Completing the square for a well with exponential walls

(a) A particle on the line has H = −d²/dx² + V with V = (1/4)e^(−2x) + (1/4)e^x + (1/4)e^(2x) (ħ²/2m = 1). E₀ is its lowest energy. Bound E₀ from below by factorizing H, and from above by a trial state.
(b) As in (a), with V = 2e^(−2x) + (1/4)e^x + (1/4)e^(2x).
(c) As in (a), with V = 4e^(−2x) + (1/4)e^x + (1/4)e^(2x).

Bounds are rounded outwards (lower ones down, upper ones up). Gaps, and the percentages by which bounds miss, come from the rounded numbers as printed.

(a) Put y = e^(−x) > 0, so that y′ = −y and V = y²/4 + 1/(4y) + 1/(4y²).

For real W(x), integrating ‖ψ′ + Wψ‖² by parts gives H = A†A + U, with A = d/dx + W and U = V + W′ − W². As A†A ≥ 0, E₀ ≥ inf U, and a number lies under U if the difference can be written with no negative term.

With W = ay, U = (1/4 − a²)y² − ay + 1/(4y) + 1/(4y²), and inf U is largest near a = −0.448. For W = −y/2,
  W′ = y/2 and W² = y²/4
  U = y/2 + 1/(4y) + 1/(4y²)
  y²(U − 7/8) = y³/2 − 7y²/8 + y/4 + 1/4 = (y − 1)²(y/2 + 1/8) + 1/8 ≥ 0
so E₀ ≥ 7/8 > 0.87.

With W = by + a/y, U = (1/4 − b²)y² − by − 2ab + (a + 1/4)/y + (1/4 − a²)/y², and inf U is largest near a = 0.500 and b = −0.500. For W = 1/(2y) − y/2,
  W′ = y/2 + 1/(2y) and W² = y²/4 − 1/2 + 1/(4y²)
  U = y/2 + 1/2 + 3/(4y)
  y(U − 43/25) = y²/2 − 61y/50 + 3/4 = (1/2)(y − 61/50)² + 29/5000 ≥ 0
so E₀ ≥ 43/25 = 1.72.

Upper bound. The mean energy of any trial state is at least E₀. Take ψ = φ = y² e^(−3y/2), so that ψ′/φ = 3y/2 − 2. Averaging over the normalized φ², ⟨yⁿ⁺¹⟩/⟨yⁿ⟩ = (n + 4)/3, so ⟨1/y²⟩ = 3/2, ⟨1/y⟩ = 1, ⟨y⟩ = 4/3 and ⟨y²⟩ = 20/9. Then
  kinetic = ⟨9y²/4 − 6y + 4⟩ = 5 − 8 + 4 = 1
  potential = ⟨y²/4 + 1/(4y) + 1/(4y²)⟩ = 5/9 + 1/4 + 3/8 = 85/72
and E₀ ≤ 1 + 85/72 = 157/72 < 2.19.

So 1.72 ≤ E₀ ≤ 2.19, a gap of 37% of the zero-point energy (1.26). Numerically (uncertified) E₀ ≈ 1.999. On the same scale the lower bounds 0.87 and 1.72 miss it by 90% and 22%, and the upper by 15%. In the numerical state, and for the last W, ⟨A†A⟩ makes up 10% of E₀ − 43/25 and ⟨U − 43/25⟩ the other 90%.

(b) Put y = e^(−x) > 0, so that y′ = −y and V = 2y² + 1/(4y) + 1/(4y²).

With W = ay, U = (2 − a²)y² − ay + 1/(4y) + 1/(4y²), and inf U is largest near a = −0.785. For W = −y,
  W′ = y and W² = y²
  U = y² + y + 1/(4y) + 1/(4y²)
  y²(U − 97/48) = y⁴ + y³ − 97y²/48 + y/4 + 1/4 = (y − 2/3)²(y² + 7y/3 + 77/144) + (1/9)(y − 1/3)² ≥ 0
so E₀ ≥ 97/48 > 2.02.

With W = by + a/y, U = (2 − b²)y² − by − 2ab + (a + 1/4)/y + (1/4 − a²)/y², and inf U is largest near a = 0.500 and b = −1.41. For W = 1/(2y) − 4y/3,
  W′ = 4y/3 + 1/(2y) and W² = 16y²/9 − 4/3 + 1/(4y²)
  U = 2y²/9 + 4y/3 + 4/3 + 3/(4y)
  y(U − 92/27) = 2y³/9 + 4y²/3 − 56y/27 + 3/4 = (y − 2/3)²(2y/9 + 44/27) + 25/972 ≥ 0
so E₀ ≥ 92/27 > 3.40.

Upper bound. Take ψ = φ = y^(5/2) e^(−7y/2), so that ψ′/φ = 7y/2 − 5/2. Averaging over the normalized φ², ⟨yⁿ⁺¹⟩/⟨yⁿ⟩ = (n + 5)/7, so ⟨1/y²⟩ = 49/12, ⟨1/y⟩ = 7/4, ⟨y⟩ = 5/7 and ⟨y²⟩ = 30/49. Then
  kinetic = ⟨49y²/4 − 35y/2 + 25/4⟩ = 15/2 − 25/2 + 25/4 = 5/4
  potential = ⟨2y² + 1/(4y) + 1/(4y²)⟩ = 60/49 + 7/16 + 49/48 = 3155/1176
and E₀ ≤ 5/4 + 3155/1176 = 4625/1176 < 3.94.

So 3.40 ≤ E₀ ≤ 3.94, a gap of 28% of the zero-point energy (1.96). Numerically (uncertified) E₀ ≈ 3.780. On the same scale the lower bounds 2.02 and 3.40 miss it by 90% and 19%, and the upper by 8.2%. In the numerical state, and for the last W, ⟨A†A⟩ makes up 7% of E₀ − 92/27 and ⟨U − 92/27⟩ the other 93%.

(c) Put y = e^(−x) > 0, so that y′ = −y and V = 4y² + 1/(4y) + 1/(4y²).

With W = ay, U = (4 − a²)y² − ay + 1/(4y) + 1/(4y²), and inf U is largest near a = −0.943. For W = −y,
  W′ = y and W² = y²
  U = 3y² + y + 1/(4y) + 1/(4y²)
  y²(U − 8/3) = 3y⁴ + y³ − 8y²/3 + y/4 + 1/4 = (y − 1/2)²(3y² + 4y + 1/4) + (1/3)(y − 3/4)² ≥ 0
so E₀ ≥ 8/3 > 2.66.

With W = by + a/y, U = (4 − b²)y² − by − 2ab + (a + 1/4)/y + (1/4 − a²)/y², and inf U is largest near a = 0.500 and b = −2.00. For W = 1/(2y) − 2y,
  W′ = 2y + 1/(2y) and W² = 4y² − 2 + 1/(4y²)
  U = 2y + 2 + 3/(4y)
  y(U − 111/25) = 2y² − 61y/25 + 3/4 = 2(y − 61/100)² + 29/5000 ≥ 0
so E₀ ≥ 111/25 = 4.44.

Upper bound. Take ψ = φ = y³ e^(−5y), so that ψ′/φ = 5y − 3. Averaging over the normalized φ², ⟨yⁿ⁺¹⟩/⟨yⁿ⟩ = (n + 6)/10, so ⟨1/y²⟩ = 5, ⟨1/y⟩ = 2, ⟨y⟩ = 3/5 and ⟨y²⟩ = 21/50. Then
  kinetic = ⟨25y² − 30y + 9⟩ = 21/2 − 18 + 9 = 3/2
  potential = ⟨4y² + 1/(4y) + 1/(4y²)⟩ = 42/25 + 1/2 + 5/4 = 343/100
and E₀ ≤ 3/2 + 343/100 = 493/100 = 4.93.

So 4.44 ≤ E₀ ≤ 4.93, a gap of 21% of the zero-point energy (2.28). Numerically (uncertified) E₀ ≈ 4.768. On the same scale the lower bounds 2.66 and 4.44 miss it by 92% and 14%, and the upper by 7.1%. In the numerical state, and for the last W, ⟨A†A⟩ makes up 8% of E₀ − 111/25 and ⟨U − 111/25⟩ the other 92%.